The best shape of cluster for the Hubbard model on a two-dimensional net with four-rings and four sites per cell at n = 1

Spin-½ electrons move on an infinite two-dimensional lattice with sites A, B, C and D in each cell. Each cell's bonds, with the far end's cell offset in brackets, are of three types:
  α: A–D, B–D, A–D(1,1), D–B(1,1)
  β: C–D, C–D(1,1)
  γ: A–B(1,0), B–A(0,1)
Coordination numbers are 4 for A and B, 2 for C, and 6 for D.

  H = −Σ_bonds t T_ij + Σ_sites (U/2) q_i²,

with T_ij = Σ_σ (c†_iσ c_jσ + h.c.) and q_i = n_i − 1. Here t = 1 and U = 5. There is n = 1 electron per site, and e is the ground-state energy per site.

Which of these clusters of seven sites gives the highest lower bound on e? Sites are named by position, so B10 is site B of cell (1,0).
  (a) A00 B10 A11 B21 C21 D21 D32
  (b) A00 B10 C10 A11 B21 D21 A22
  (c) A00 C00 A01 A11 B11 D11 B22
  (d) A00 C00 B10 B11 C11 D11 B22
  (e) A00 C00 B10 D10 A11 D11 D22
  (f) A00 B00 D00 A01 B11 C11 D11
  (g) A00 C00 D00 B10 B11 C11 D11
  (h) A00 C00 D00 B10 A11 C11 D11
  (i) A00 B00 C00 D00 A01 B11 D11

Bounds are rounded outwards (lower ones down, upper ones up), and a tiny safety margin can shift even round values. Gaps come from the printed numbers.

Averaging a ground state over the lattice's symmetries keeps its energy and gives equivalent terms equal means. The equivalent sites are A ~ B. So if a cluster operator h has the same total coefficient, for each type of term, as one cell of H, then 4e = ⟨h⟩, which is at least the lowest level λ of h over all sectors of particle number and Sᶻ. Particle–hole symmetry makes a chemical potential unnecessary. A cluster's means refer to the lowest state of h, or to a mixture if there are several. A cell has four α bonds, two β bonds and two γ bonds, so with the sites numbered as listed, equal weights are:
cluster | bonds | shape | weight of a bond (α, β, γ) | of a site (A, C, D)
(a) | α 46, β 56 57, γ 12 23 34 | path | 4, 1, 2/3 | 1/2, 1, 1/2
(b) | α 56, β 36, γ 12 24 45 57 | tree | 4, 2, 1/2 | 2/5, 1, 1
(c) | α 16 46 56 67, β 26, γ 35 | tree | 1, 2, 2 | 2/5, 1, 1
(d) | α 16 46 67, β 26 56, γ 13 | tree | 4/3, 1, 2 | 1/2, 1/2, 1
(e) | α 16 34 56 57, β 26, γ 13 35 | 4-ring, three dangling sites | 1, 2, 1 | 2/3, 1, 1/3
(f) | α 13 17 23 35 57, β 67, γ 24 45 | two 4-rings, one dangling site | 4/5, 2, 1 | 1/2, 1, 1/2
(g) | α 13 17 35 57, β 23 27 67, γ 14 | three 4-rings, two dangling sites | 1, 2/3, 2 | 2/3, 1/2, 1/2
(h) | α 13 17 57, β 23 27 67, γ 14 45 | two 4-rings, one dangling site | 4/3, 2/3, 1 | 2/3, 1/2, 1/2
(i) | α 14 17 24 46 67, β 34 37, γ 25 56 | four 4-rings | 4/5, 1, 1 | 1/2, 1, 1/2

Upper bounds come from trial states. Uncorrelated sites, filled at random so as to minimize just the on-site terms, have energy 0. A Hartree–Fock state in a doubled cell (local spins up to 0.44, hardly any net spin) gives e ≤ −0.6652. Separate strips holding 5/6 of the bonds, in matrix-product states of bond dimension 120, give e ≤ −0.6307. A gap is the distance from a lower bound to −0.6652, relative to the energy 0.6652 gained over the uncorrelated sites.

N lists the particle numbers in one optimal mixture, with uncertified probabilities.
cluster | equal weights | optimized weights | gap | N | seconds
(a) | −2.2046 | −1.7296 | 160% | 6 (0.10), 7 (0.80), 8 (0.10) | 2
(b) | −1.9613 | −1.6443 | 147% | 5 (0.01), 6 (0.06), 7 (0.86), 8 (0.06), 9 (0.01) | 3
(c) | −1.6204 | −1.4186 | 113% | 6 (0.25), 7 (0.49), 8 (0.25), others (0.01) | 0.8
(d) | −1.5274 | −1.3762 | 107% | 6 (0.075), 7 (0.849), 8 (0.076) | 0.8
(e) | −1.5359 | −1.2792 | 92% | 6 (0.01), 7 (0.98), 8 (0.01) | 1
(f) | −1.4381 | −1.2980 | 95% | 6 (0.02), 7 (0.96), 8 (0.02) | 2
(g) | −1.3698 | −1.2001 | 80% | 6 (0.06), 7 (0.88), 8 (0.06) | 2
(h) | −1.2392 | −1.1221 | 69% | 7 | 2
(i) | −1.1130 | −1.0444 | 57% | 6 (0.02), 7 (0.96), 8 (0.02) | 2

Cluster (i) is best either way. Reweighting helps (a) most, by 0.4750.

The weights of (a) round to
  h = −4 T_46 − 1.61 T_56 − 0.39 T_57 − 0.04 T_12 − 0.17 T_23 − 1.79 T_34 + 0.1 q_2² + 0.31 q_3² + 4.59 q_4² + 2.5 q_5² + 2.5 q_6².
With 0, 1, 2, … electrons the lowest levels are about 10.00, 1.89, −3.72, −5.99, −6.70, −6.84, −6.918, −6.919, −6.918, −6.84, −6.70, −5.99, −3.72, 1.89, 10.00. The proved minimum gives e ≥ −6.9186/4 ≥ −1.7297. A separate certificate, not shown, has less rounded coefficients, and its own minimum over all particle numbers gives −1.7296.

The weights of (h) round to
  h = −0.6 T_13 − 1.99 T_17 − 1.41 T_57 − 0.44 T_23 − T_27 − 0.56 T_67 − 1.12 T_14 − 0.88 T_45 + 2.93 q_1² + 0.7 q_4² + 1.37 q_5² + 2.06 q_2² + 0.44 q_6² − 0.24 q_3² + 2.74 q_7².
The levels are about 10.00, 4.49, 0.22, −1.83, −3.06, −3.96, −4.39, −4.488, −4.39, −3.96, −3.06, −1.83, 0.22, 4.49, 10.00. The proved minimum gives e ≥ −4.4882/4 ≥ −1.1221.

For (i), h is the sum over rows of the coefficient times the average of the operators.
operators | equal share | mean at equal shares (uncertified) | optimized coefficient, rounded
T_ij on α bonds, total −4:
  T_14 | 1/5 | 0.82 | −0.61
  T_17 | 1/5 | 0.73 | −0.43
  T_24 | 1/5 | 0.97 | −0.64
  T_46 | 1/5 | 0.14 | −1.47
  T_67 | 1/5 | 0.97 | −0.85
T_ij on β bonds, total −2:
  T_34 | 1/2 | 0.82 | −1.1
  T_37 | 1/2 | 0.74 | −0.9
T_ij on γ bonds, total −2:
  T_25 | 1/2 | 1.06 | −0.82
  T_56 | 1/2 | 1.21 | −1.18
q_i² on A and B, total 5:
  q_1² | 1/4 | 0.17 | −0.13
  q_2² | 1/4 | 0.26 | 0.56
  q_5² | 1/4 | 0.29 | 1.88
  q_6² | 1/4 | 0.26 | 2.69
q_i² on D, total 2.5:
  q_4² | 1/2 | 0.26 | 1.87
  q_7² | 1/2 | 0.26 | 0.63
The terms that leave no choice add 2.5 q_3².
The levels are about 10.00, 5.28, 1.31, −1.16, −2.80, −3.58, −4.179, −4.177, −4.179, −3.58, −2.80, −1.16, 1.31, 5.28, 10.00. The proved minimum gives e ≥ −4.1794/4 ≥ −1.0449. A separate certificate with less rounded coefficients gives −1.0444. Equal weights let ⟨T_67⟩ exceed ⟨T_46⟩ by 0.83, and the optimum brings both to about 0.71.

The gap 0.3792 of (i) splits among the terms of H by the difference of their uncertified means:
term | coefficient per site | mean in the bound | in the best trial state | part of the gap
T_ij on α bonds | −1 | 0.7068 | 0.5293 | 0.1775
T_ij on β bonds | −0.5 | 0.7576 | 0.5985 | 0.0796
T_ij on γ bonds | −0.5 | 0.9770 | 0.6184 | 0.1793
q_i² on A and B | 1.25 | 0.2224 | 0.1941 | −0.0354
q_i² on C | 0.625 | 0.1542 | 0.1091 | −0.0282
q_i² on D | 0.625 | 0.2486 | 0.2588 | 0.0064

Two shapes can share H, each adding its own λ. Pairing (i) with (e) gives −1.0443, and pairing it with (a), (b), (c), (d), (f), (g) or (h) gains nothing at this precision.

Result: −1.0443 ≤ e ≤ −0.6652, a gap of 57%. The lower bound comes from pairing (i) with (e), by a separate certificate that is not shown.

With U set to zero, the optimized bounds become (a) −2.7228, (b) −2.6295, (c) −2.3558, (d) −2.2361, (e) −2.1712, (f) −2.1808, (g) −2.0757, (h) −2.0001 and (i) −1.8195, so the lead is unchanged.